The ¹K terms of i⁶ with Coulomb repulsion on a sphere: a test of Hund's first rule by pair counting

Six electrons occupy the 26 states of one l = 6 shell, without spin–orbit coupling. With n_λ the number of pairs of orbital angular momentum λ,
H = 100 n₀ + 28 n₁ + 29 n₂ + 6 n₃ + 8 n₄ − 6 n₅ − 2 n₆ − 12 n₇ − 6 n₈ − 14 n₉ − 4 n₁₀ − 11 n₁₁ + 22 n₁₂,
scaled and rounded from Coulomb repulsion on a sphere's surface, less its monopole part. Bound E, the lowest of the 69 ¹K terms, and compare it with the term that Hund's rules pick.

Bounds are rounded outwards (lower ones down, upper ones up), the certificate's collected terms down, and the distance to Hund's term up. Gaps and percentages come from the printed numbers.

Hund's term ⁷(L = 21) occurs once and contains the determinant with m = 6, 5, 4, 3, 2, 1 up. That has n₃ ≈ 0.343, n₅ ≈ 1.11, n₇ ≈ 2.36, n₉ ≈ 4.21 and n₁₁ ≈ 6.98, so, from the unrounded numbers, E(⁷(L = 21)) ≈ −168.61.

Minimizing ⟨H⟩ over mean n_λ ≥ 0, under conditions that every state obeys, bounds E from below. Of the 15 pairs, spin 0 makes Y = n₁ + n₃ + n₅ + n₇ + n₉ + n₁₁ = S(S + 1)/2 + 3·6·4/8 = 9 triplets. L = 7 fixes X = 2 n₁ + 6 n₂ + 12 n₃ + 20 n₄ + 30 n₅ + 42 n₆ + 56 n₇ + 72 n₈ + 90 n₉ + 110 n₁₀ + 132 n₁₁ + 156 n₁₂ at 56 + 6·4·42 = 1064. So E ≥ −151.6, at n₇ = 89/17, n₈ = 6 and n₉ = 64/17. The squares of the charge and spin multipoles of rank k ≤ 12 can't be negative: G_k = 6 + 2 Σ R_k n_λ ≥ 0 and G′_k = 18 + 2 (Σ_(λ odd) − 3 Σ_(λ even)) R_k n_λ ≥ 0, with the 6j symbol R_k = 13(−1)^λ{6 6 λ; 6 6 k}. With v particles unpaired (the seniority), the quasi-spin Casimir gives n₀ = (6 − v)(22 − v)/52. The levels divide into 7 with v = 4 and 62 with v = 6, so n₀ ≤ 9/13.

Each step imposes the violated condition that raises the bound most. Bounds come from the unrounded minima.
1. G₂ = 6 + (770 n₀ + 715 n₁ + 609 n₂ + 460 n₃ + 280 n₄ + 85 n₅ − 105 n₆ − 266 n₇ − 370 n₈ − 385 n₉ − 275 n₁₀ + 484 n₁₂)/385 is −7.15 there. Imposing G₂ ≥ 0 gives E ≥ −120.3, at n₆ ≈ 5.02, n₇ ≈ 5.34, n₈ ≈ 0.984 and n₁₁ ≈ 3.66.
2. G₅ = 6 − (5236 n₀ + 3366 n₁ + 578 n₂ − 1700 n₃ − 2320 n₄ − 1107 n₅ + 903 n₆ + 1974 n₇ + 930 n₈ − 1375 n₉ − 1749 n₁₀ + 1936 n₁₁ − 484 n₁₂)/2618 is −2.81 there. Imposing G₅ ≥ 0 gives E ≥ −119.3, at n₅ ≈ 0.240, n₆ = 6, n₇ ≈ 3.53, n₉ ≈ 1.97 and n₁₁ ≈ 3.25.
Now all 24 hold. For a certificate, subtract the conditions with rounded multipliers, collect terms, and give all 15 pairs the lowest coefficient:
H ≥ H − 5 G₂ − 0.507 G₅ + 7.25 (Y − 9) + 0.0324 (X − 1064)
≥ −132.766 + 91.014 n₀ + 26.680 n₁ + 21.397 n₂ + 7.335 n₃ + 4.562 n₄ + 0.903 n₅ + 0.899 n₆ + 0.901 n₇ + 1.318 n₈ + 0.899 n₉ + 2.796 n₁₀ + 0.901 n₁₁ + 20.674 n₁₂
≥ −132.766 + 15·0.899 ≥ −119.3.

The best ¹K vector in 2,762 determinants, with n_λ ≈ 0.0002, 0.03, 0.24, 0.48, 0.96, 1.32, 2.17, 2.38, 1.78, 1.99, 0.82, 2.80, 0.05, gives E ≤ −94.0. Its excess of 25.3 over −119.3 comes from the certificate's terms (multiplier times value in the unrounded state), led by 5·1.53 for G₂ (30%), 20.498·0.237 for n₂ (19%), 3.663·0.955 for n₄ (14%), 6.436·0.478 for n₃ (12%) and 0.507·3.97 for G₅ (8%). The linear program (6 ms) leaves a gap of 34% of 74.7, that vector's distance to ⁷(L = 21). For O cubic in the fermion operators, O†O + OO† ≥ 0 has no three-body part. These T1 and T2 conditions (0.3 s) raise the bound to −107.0 (gap 17%).
So 61.6 ≤ E − E(⁷(L = 21)) ≤ 74.7, with the lower bound from the run with T1 and T2, whose own certificate isn't printed. The ¹K terms obey Hund's first rule, as the sum rules already show.

Lower and upper bounds on the lowest term of each of these types, measured from ⁷(L = 21):
term | how many | linear program | + T1, T2 | at most
¹F | 39 | 50.7 | 63.4 | 80.1
¹G | 63 | 50.5 | 63.1 | 78.0
¹H | 56 | 50.1 | 62.7 | 81.9
¹I | 79 | 49.7 | 62.2 | 75.6
¹K | 69 | 49.3 | 61.6 | 74.7
¹L | 84 | 48.8 | 61.0 | 75.0
¹M | 74 | 48.2 | 60.3 | 75.1
¹N | 84 | 47.6 | 59.5 | 73.0
¹O | 69 | 47.0 | 58.6 | 76.8